Ranking 4 shapes of H₆⁵⁺

Shape I: Sites 1–6 are fixed at (0,0,1), (0,2,1), (1,1,0), (1,1,2), (2,2,1) and (3,3,2), in units of 2.8/√3.
Shape II: Sites 1–6 are fixed at (0,3,1), (1,0,0), (1,2,0), (2,1,1), (3,2,0) and (3,2,2), in units of 2.8/√3.
Shape III: Sites 1–6 are fixed at (0,2,1), (1,1,0), (1,1,2), (2,0,1), (2,2,1) and (3,3,2), in units of 2.8/√3.
Shape IV: Sites 1–6 are fixed at (0,0,0), (0,2,0), (1,1,1), (2,0,0), (2,2,0) and (2,2,2), in units of 2.8/√3.
Each site holds a proton. An electron in ℝ³ has H = −½Δ − Σ Zᵢ/rᵢ in atomic units, Zᵢ being the 6 charges and rᵢ its distances to them. How do I, II, III and IV rank by the ground energy E, and by E + U with the nuclear repulsion U?

Bounds are rounded outwards (lower ones down, upper ones up). Differences and the percentage come from the printed bounds.

First, each one's point group, its repulsion, and the upper bound from an atomic orbital exp(−Zᵢrᵢ) on the best site:
I (C₁): U = 7/2.8 + 3/√(31.36/3) + 2/√(62.72/3) + 1/√(86.24/3) + 1/5.6 + 1/√(148.96/3) is in [4.372290, 4.372291]. Site 4 feels the potential 3/2.8 + 1/3.23 + 1/4.57 ≈ 1.60, and gives E ≤ −2.08.
II (C₁): U = 5/2.8 + 3/√(31.36/3) + 3/√(62.72/3) + 3/√(86.24/3) + 1/5.6 is in [4.107818, 4.107819]. Site 4 feels the potential 4/2.8 + 1/4.57 ≈ 1.65, and gives E ≤ −2.12.
III (Cs): U = 7/2.8 + 3/√(31.36/3) + 2/√(62.72/3) + 2/√(86.24/3) + 1/5.6 is in [4.416888, 4.416889]. Site 5 feels the potential 3/2.8 + 2/3.23 ≈ 1.69, and gives E ≤ −2.17.
IV (Cs): U = 5/2.8 + 5/√(31.36/3) + 4/√(62.72/3) + 1/5.6 is in [4.385577, 4.385578]. Site 3 feels the potential 5/2.8 ≈ 1.79, and gives E ≤ −2.26.

By Lieb's monotonicity theorem, E can't fall if none of the 15 distances shrinks. No matching of equal nuclei does that for any two of I, II, III and IV.

Write E = −k²/2. Relative to −½Δ + k²/2, each k/rᵢ has the eigenvalue 1/n on the nth shell of Sturmians (hydrogen orbitals with exponent k) about its site. Raising these to 1/(N+1) past shell N can only strengthen the attraction, and dropping them only weaken it, so finite matrices enclose E (Birman–Schwinger). The table has these enclosures, and how many of the 6 pairs they order.
N | I | II | III | IV | by E | by E+U | time
2 | [−3.59, −1.35] | [−3.58, −1.23] | [−3.59, −1.35] | [−3.59, −1.31] | 0 | 0 | 0.2 s
4 | [−2.48, −2.07] | [−2.38, −1.94] | [−2.48, −2.10] | [−2.45, −2.10] | 0 | 0 | 0.2 s
6 | [−2.372, −2.274] | [−2.279, −2.201] | [−2.392, −2.321] | [−2.384, −2.336] | 2 | 3 | 0.5 s
8 | [−2.356, −2.329] | [−2.263, −2.235] | [−2.379, −2.357] | [−2.372, −2.350] | 4 | 4 | 2.7 s

N = 8 leaves open I/IV, III/IV in E, and I/III, I/IV in E + U. The ground state is invariant under its point group, and the same shells give a floor ρ under the second invariant level. So an invariant Gaussian trial function with variance σ² has Temple's E ≥ ⟨H⟩ − σ²/(ρ − ⟨H⟩).
I: 678 functions (33 s) give E ≤ ⟨H⟩ ≤ −2.346615 and σ² ≤ 3.69×10⁻⁵; with ρ = −2.03, E(I) ≥ −2.346615 − 3.69×10⁻⁵/0.316615 ≥ −2.34674.
III: 441 functions (26 s) give E ≤ ⟨H⟩ ≤ −2.3705695 and σ² ≤ 2.78×10⁻⁵; with ρ = −2.01, E(III) ≥ −2.3705695 − 2.78×10⁻⁵/0.3605695 ≥ −2.370647.
IV: 441 functions (22 s) give E ≤ ⟨H⟩ ≤ −2.3638663 and σ² ≤ 2.62×10⁻⁵; with ρ = −1.99, E(IV) ≥ −2.3638663 − 2.62×10⁻⁵/0.3738663 ≥ −2.363937.

With the best bounds above, the differences in E are IV − III in [0.00663, 0.00679], I − IV in [0.01712, 0.01733] and II − I in [0.083, 0.112]. So III < IV < I < II. The widest enclosure is 26% of the least difference between III and II, 0.1075695. The single orbitals wrongly put II below I and IV below III. The differences in E + U are IV − II in [0.148, 0.177], I − IV in [0.00383, 0.00404] and III − I in [0.02056, 0.02077]. So II < IV < I < III. IV beats I although its nuclei repel more.